A spin glass with unequal bonds on the ruby lattice, repeating every 24 sites

The infinite ruby lattice has sites (−1,−1), (2,−1), (1,1), (3,1), (−1,2), (1,3), repeated with periods (5,0) and (0,5), with metric R² = x² + xy + y². Spins σ = ±1 have H = −Σ J σσ′, with bonds on the pairs at R² = 3 and those at 4. The couplings have periods (10,0) and (0,10). A cell's sites are a (−1,−1), b (2,−1), c (4,−1), d (7,−1), e (1,1), f (3,1), g (6,1), h (8,1), i (−1,2), j (4,2), k (1,3), l (6,3), m (−1,4), n (2,4), o (4,4), p (7,4), q (1,6), r (3,6), s (6,6), t (8,6), u (−1,7), v (4,7), w (1,8), x (6,8). Two letters name a bond, which may cross into the next cell. Unless listed, J = 1.

Sample 1: J = −1 on aw, cv, dg, hi, jn, lo, qr; J = −2 on au, ef, fj, or, ps; J = 2 on be, bv, dx, ek, mt, nq, st, tu, tx; J = −3 on bw, cx; J = 3 on ad, ei, jo, rv, sv.
Sample 2: J = −1 on bc, cf, jo, or, ps, rv, sv, sx, tx; J = −2 on mp; J = 2 on ah, bv, ek, gh, hi, ip, rw; J = 3 on ad, aw, be, bw, dx, gl, im, lo, qr, st, tu.
Sample 3: J = −1 on bc, cv, du, fj, fk, gj, hl, im, kn, lp, ps; J = 2 on bw, jo, qr, qw, tx; J = −3 on aw, km, rw, tu; J = 3 on ah, cf, cx, ef, lo, nq, qu, sx.
Sample 4: J = −1 on dg, ef, gh, lp, mp, qr, tx; J = −2 on be; J = 2 on bw, fk, jn, jo, km, mt, qu, tu; J = −3 on bc, du, fj, sv; J = 3 on ad, ah, au, bv, cv, ek, hi, im, no, qw.

Bound each sample's ground-state energy per cell, E₀, over all configurations of the infinite lattice.

Per cell, E = −S + 2W, where S is the sum of the strengths |J|, and W is that sum over the broken (positive) terms. A loop with a negative product of J is frustrated: it must break a bond. If such loops are weighted so that those through each term add to at most its strength, their total weight is at most W. Those tried here repeat no letter, and loops must close in the infinite lattice.

Sample 1 has S = 76. Its shortest candidates have 3 terms (adu, bcv, efk, jno, qrw), and the best weights give W ≥ 5. Breaking bc, du, fk, jn, qr in every cell would pay for these, but gives adgh no break. Allowing up to 4, 5, 6 terms (11, 26, 36 candidates) gives 9, 10, 11.
The certificate puts weight 3/2 on adxtu; 1 on bcv, efk, jno, mpst; 1/2 on adu, qrw, adgh, bvrw, gjol, hipl, aduqw, imtsp, ahiebw, cfjgdx, lorvsp. So E₀ ≥ −76 + 2·11 = −54.
Setting σ = +1 only on c, d, f, r, s, t, v, x, and reversing all spins with each step of (10,0) or (0,10), breaks ah, bc, du, dx, fk, ip, jn, lo, mp, rw, so W = 11 and E₀ = −54. The shortest loops proved 45% of W.

Sample 2 has S = 78. Its shortest candidates have 3 terms (bcv, imp, jno), and the best weights give W ≥ 4. Breaking bc, ip, jn in every cell would pay for these, but gives bvrw no break. Allowing up to 4, 5 terms (7, 18 candidates) gives 7, 9.
The certificate puts weight 1 on bcv, imp, bvrw, gjol, norq, adxtu, dutsx, himpl, imtsp. So E₀ ≥ −78 + 2·9 = −60.
Setting σ = +1 only on c, d, g, h, l, o, s, t, x, and reversing all spins with each step of (10,0), breaks cv, gj, ip, lp, no, rv, sx, tx, so W = 9 and E₀ = −60. The shortest loops proved 44% of W.

Sample 3 has S = 77. Its shortest candidates have 3 terms (adu, efk, ghl, imp, qrw), and the best weights give W ≥ 6. Breaking ad, ek, gh, im, qr in every cell would pay for these, but gives auqw no break. Allowing up to 4, 5, 6, 7, 8, 9, 10 terms (12, 27, 33, 42, 78, 135, 255 candidates) gives 9, 9, 10, 10, 21/2, 21/2, 11.
The certificate puts weight 2 on qrw; 1 on adu, efk, bvrw, bcfe, cvsx, gjol, himpl, kmtuqn, efjnqutspi. So E₀ ≥ −77 + 2·11 = −55.
Setting σ = +1 only on b, j, k, l, n, o, q, r, u, v, w breaks au, be, ek, gl, im, kn, ps, rw, sv, so W = 11 and E₀ = −55. The shortest loops proved 55% of W. A ground state can break terms with spare strength only at zero density, and here these are ah, aw, bw, cf, cx, dg, dx, gh, jo, km, lo, no, nq, or, qu, sx, tu, tx.

Sample 4 has S = 85. Its shortest candidates have 3 terms (adu, bcv, efk, ghl, imp, qrw, stx), and the best weights give W ≥ 11. Breaking ad, bc, ef, gh, ip, qr, st in every cell would pay for these, but gives cvsx no break. Allowing up to 4, 5, 6 terms (13, 26, 32 candidates) gives 12, 12, 13.
The certificate puts weight 3 on adu, bcv; 1 on efk, ghl, imp, qrw, stx, fjnk, ahiebw. So E₀ ≥ −85 + 2·13 = −59.
Setting σ = +1 only on b, c, d, f, h, p, s, t, and reversing all spins with each step of (10,0) or (0,10), breaks au, aw, bc, fk, hl, mp, qr, sx, so W = 13 and E₀ = −59. The shortest loops proved 85% of W.

All this took 0.4 s, with the cell's loops already listed.